A waveguide of width 4 with two bulges

x | 0 | 6 | 10 | 13 | 14 | 16 | 22 | 28 | 31
ceiling | 4 | 2 | 3 | −2 | −4 | 0 | 4 | 0 | −2
floor | 0 | −1 | −3 | −5 | −6 | −5 | −4 | −5 | −6

Two hard walls run straight between these heights, and level beyond them. Bound the eigenvalues λₙ of −∇² below the continuum.

Bounds are rounded outwards (lower ones down, upper ones up), and all levels with the potential V are rounded down. Gaps and percentages come from the printed numbers.

The continuum's edge is π²/16 = 0.6168503. A cross-section of width w costs at least V = π²/w², so the lowest level of −f″ + Vf is a lower bound. Trial states f(x) times the local transverse ground state instead see W = V + (π²(a² + ab + b²)/3 + (a − b)²/4)/w², where a and b are the floor's and ceiling's slopes. So every level of −f″ + Wf is an upper bound (Born–Huang).

x | w | a, b | Ww²
0 to 6 | 4 to 3 | −1/6, −1/3 | 115π²/108 + 1/144 = 10.52
6 to 10 | 3 to 6 | −1/2, 1/4 | 17π²/16 + 9/64 = 10.63
10 to 13 | 6 to 3 | −2/3, −5/3 | 22π²/9 + 1/4 = 24.38
13 to 14 | 3 to 2 | −1, −2 | 10π²/3 + 1/4 = 33.15
14 to 16 | 2 to 5 | 1/2, 2 | 11π²/4 + 9/16 = 27.70
16 to 22 | 5 to 8 | 1/6, 2/3 | 43π²/36 + 1/16 = 11.85
22 to 28 | 8 to 5 | −1/6, −2/3 | 43π²/36 + 1/16 = 11.85
28 to 31 | 5 to 4 | −1/3, −2/3 | 34π²/27 + 1/36 = 12.46

At the energy edge − κ², the solution that decays on the left starts with f′/f = κ. By Sturm, a level lies lower exactly if f has a node or ends with f′/f < −κ. In unit steps, integrate with each step's least V at κ = 0.62, and with its largest W at κ = 0.54. The integration carries unrounded values.

to x | w there | least V | f′/f | largest W | f′/f
1 | 23/6 | 0.617 | 0.620 | 0.716 | 0.599
2 | 11/3 | 0.672 | 0.651 | 0.782 | 0.655
3 | 7/2 | 0.734 | 0.694 | 0.858 | 0.712
4 | 10/3 | 0.806 | 0.743 | 0.946 | 0.772
5 | 19/6 | 0.888 | 0.796 | 1.049 | 0.836
6 | 3 | 0.984 | 0.854 | 1.168 | 0.905
7 | 15/4 | 0.702 | 0.724 | 1.181 | 0.922
8 | 9/2 | 0.487 | 0.575 | 0.756 | 0.718
9 | 21/4 | 0.358 | 0.448 | 0.525 | 0.541
10 | 6 | 0.274 | 0.339 | 0.386 | 0.392
11 | 5 | 0.274 | 0.285 | 0.975 | 0.702
12 | 4 | 0.395 | 0.346 | 1.523 | 1.042
13 | 3 | 0.617 | 0.526 | 2.708 | 1.517
14 | 2 | 1.097 | 0.853 | 8.287 | 2.816
15 | 7/2 | 0.806 | 0.777 | 6.926 | 2.571
16 | 5 | 0.395 | 0.536 | 2.262 | 1.444
17 | 11/2 | 0.326 | 0.412 | 0.474 | 0.667
18 | 6 | 0.274 | 0.322 | 0.392 | 0.443
19 | 13/2 | 0.234 | 0.245 | 0.329 | 0.310
20 | 7 | 0.201 | 0.171 | 0.281 | 0.201
21 | 15/2 | 0.175 | 0.096 | 0.242 | 0.096
22 | 8 | 0.154 | 0.014 | 0.211 | −0.021
23 | 15/2 | 0.154 | −0.065 | 0.211 | −0.144
24 | 7 | 0.175 | −0.132 | 0.242 | −0.269
25 | 13/2 | 0.201 | −0.188 | 0.281 | −0.433
26 | 6 | 0.234 | −0.230 | 0.329 | −0.757
27 | 11/2 | 0.274 | −0.245 | 0.392 | −2.667
28 | 5 | 0.326 | −0.202 | 0.474 | node
29 | 14/3 | 0.395 | −0.059 | 0.572 | –
30 | 13/3 | 0.453 | 0.155 | 0.663 | –
31 | 4 | 0.526 | 0.370 | 0.779 | –

The first ends above −0.62 with no node, so no level is below 0.2324. The second has a node, so λ₁ ≤ 0.3253. These and finer steps give these levels, where with V only the first is a bound:

step | levels with V | with W
1 | 0.2362, 0.3913, 0.4779, 0.5462 | 0.3144, 0.5158
1/4 | 0.2469, 0.4110, 0.5272, 0.5704 | 0.2987, 0.4918
1/32 | 0.2503, 0.4169, 0.5437, 0.5774 | 0.2946, 0.4854

Cutting off a lead 1.5 widths down with a Robin wall of coefficient κ leaves a tail that costs at least its threshold minus κ². So λₙ is at least the smaller of that and the cut region's n-th level, which finite elements bound by Lehmann–Goerisch. The same functions, with tails that decay at the rate κ, give upper bounds. Binding is the edge minus the upper bound.

n | κ | lower | upper | binding/edge | gap/binding
1 | 0.5804 | 0.279811 | 0.279812 | 54.6% | 0.00030%
2 | 0.3834 | 0.469800 | 0.469801 | 23.8% | 0.00068%

Neumann cuts at x = −2 and 33 leave level 3 at or above 0.6172, so exactly two levels lie below the edge. Of the binding energies of the first two, in steps of 1/32, V gives 109% and 136%, and W gives 96% and 89%. The stepped V also has two spurious levels.